Ground state of a quantum graph with one independent loop and three Dirichlet ends

The wires are AB, BC, BD, CE, EF, EG, FG, CO, FO, GO of length 1. On each, the Hamiltonian is −d²/dx². At an end marked O, ψ = 0. At the vertices A to G, ψ is continuous and its outgoing slopes add up to zero. Bound the lowest level λ₁.

Bounds are rounded outwards (lower ones down, upper ones up), and the tabulated energies are rounded up. Gaps come from the printed bounds.

The total length is 10, and cutting AB, BC or BD would isolate a part from O, so rearrangement onto an interval with one free end gives λ₁ ≥ π²/400 ≥ 0.0246.

The torsion function w solves −w″ = 1. Its vertex values, named after the vertices, obey Σ(own − neighbour's)/ℓ = Σℓ/2, summed over a vertex's wires, of lengths ℓ:

2A − 2B = 1
−2A + 6B − 2C − 2D = 3
−2B + 6C − 2E = 3
−2B + 2D = 1
−2C + 6E − 2F − 2G = 3
−2E + 6F − 2G = 3
−2E − 2F + 6G = 3

So (A, B, C, D, E, F, G) = (80, 74, 44, 80, 40, 29, 29)/12.

wire | ℓ | w, with x from the first end | maximum | ∫w | ∫w²
AB | 1 | 20/3 − x²/2 | 20/3 at A | 13/2 | 42.27
BC | 1 | 37/6 − 2x − x²/2 | 37/6 at B | 5 | 25.52
BD | 1 | 37/6 + x − x²/2 | 20/3 at D | 13/2 | 42.27
CE | 1 | 11/3 + x/6 − x²/2 | 3.681 at x = 1/6 | 43/12 | 12.85
EF | 1 | 10/3 − 5x/12 − x²/2 | 10/3 at E | 71/24 | 8.82
EG | 1 | 10/3 − 5x/12 − x²/2 | 10/3 at E | 71/24 | 8.82
FG | 1 | 29/12 + x/2 − x²/2 | 61/24 at x = 1/2 | 5/2 | 6.25
CO | 1 | 11/3 − 19x/6 − x²/2 | 11/3 at C | 23/12 | 4.80
FO | 1 | 29/12 − 23x/12 − x²/2 | 29/12 at F | 31/24 | 2.16
GO | 1 | 29/12 − 23x/12 − x²/2 | 29/12 at G | 31/24 | 2.16

For a positive function, the least value of −w″/w is a lower bound (Barta), so λ₁ ≥ 1/max w ≥ 0.1500. As a trial state, w gives λ₁ ≤ ∫w/∫w² ≈ 34.50/155.9, at most 0.2213.

A bound on λ₂ comes from the trace of the Green function. Between vertices it is the inverse R of the conductance matrix, and 24R has the lower triangle

A: 64
B: 40 40
C: 16 16 16
D: 40 40 16 64
E: 8 8 8 8 16
F: 4 4 4 4 8 13
G: 4 4 4 4 8 7 13

Setting ψ = 0 at all vertices lowers no level, and reduces Σ1/λₙ by T = Σℓ(Rᵤᵤ + Rᵤᵥ + Rᵥᵥ)/3 = (144 + 72 + 144 + 40 + 37 + 37 + 33 + 16 + 13 + 13)/72 = 61/8. It leaves the lowest levels π² and π². So 1/λ₁ ≤ T + 1/π², or λ₁ ≥ 0.1294, and 1/λ₂ ≤ T + 2/π² − 1/0.2213, or λ₂ ≥ 0.302.

With more digits, the energy of w is 34.5000/155.924 ≈ 0.221262, and its variance is 10/155.924 − 0.221262² ≈ 0.015177. Temple's bound is 0.221262 − 0.015177/(0.302 − 0.221262), so λ₁ ≥ 0.0332, no better than Barta's 0.1500. Each further step solves −v″ = w and replaces w by v. The table gives its energy and variance, and Temple's bound both with λ₂ ≥ 0.302 and with λ₂ ≥ 0.63, which an exact count of levels proves.

step | upper | variance | lower, with 0.302 | with 0.63 | smaller gap/upper | time so far
1 | 0.2213 | 0.015177 | 0.0332 | 0.1841 | 17% | <1 ms
2 | 0.20205 | 0.000939 | 0.1926 | 0.1998 | 1.1% | 2 ms
3 | 0.20008 | 9.5×10⁻⁵ | 0.19914 | 0.19985 | 0.11% | 3 ms
4 | 0.199881 | 9.6×10⁻⁶ | 0.199786 | 0.199858 | 0.012% | 4 ms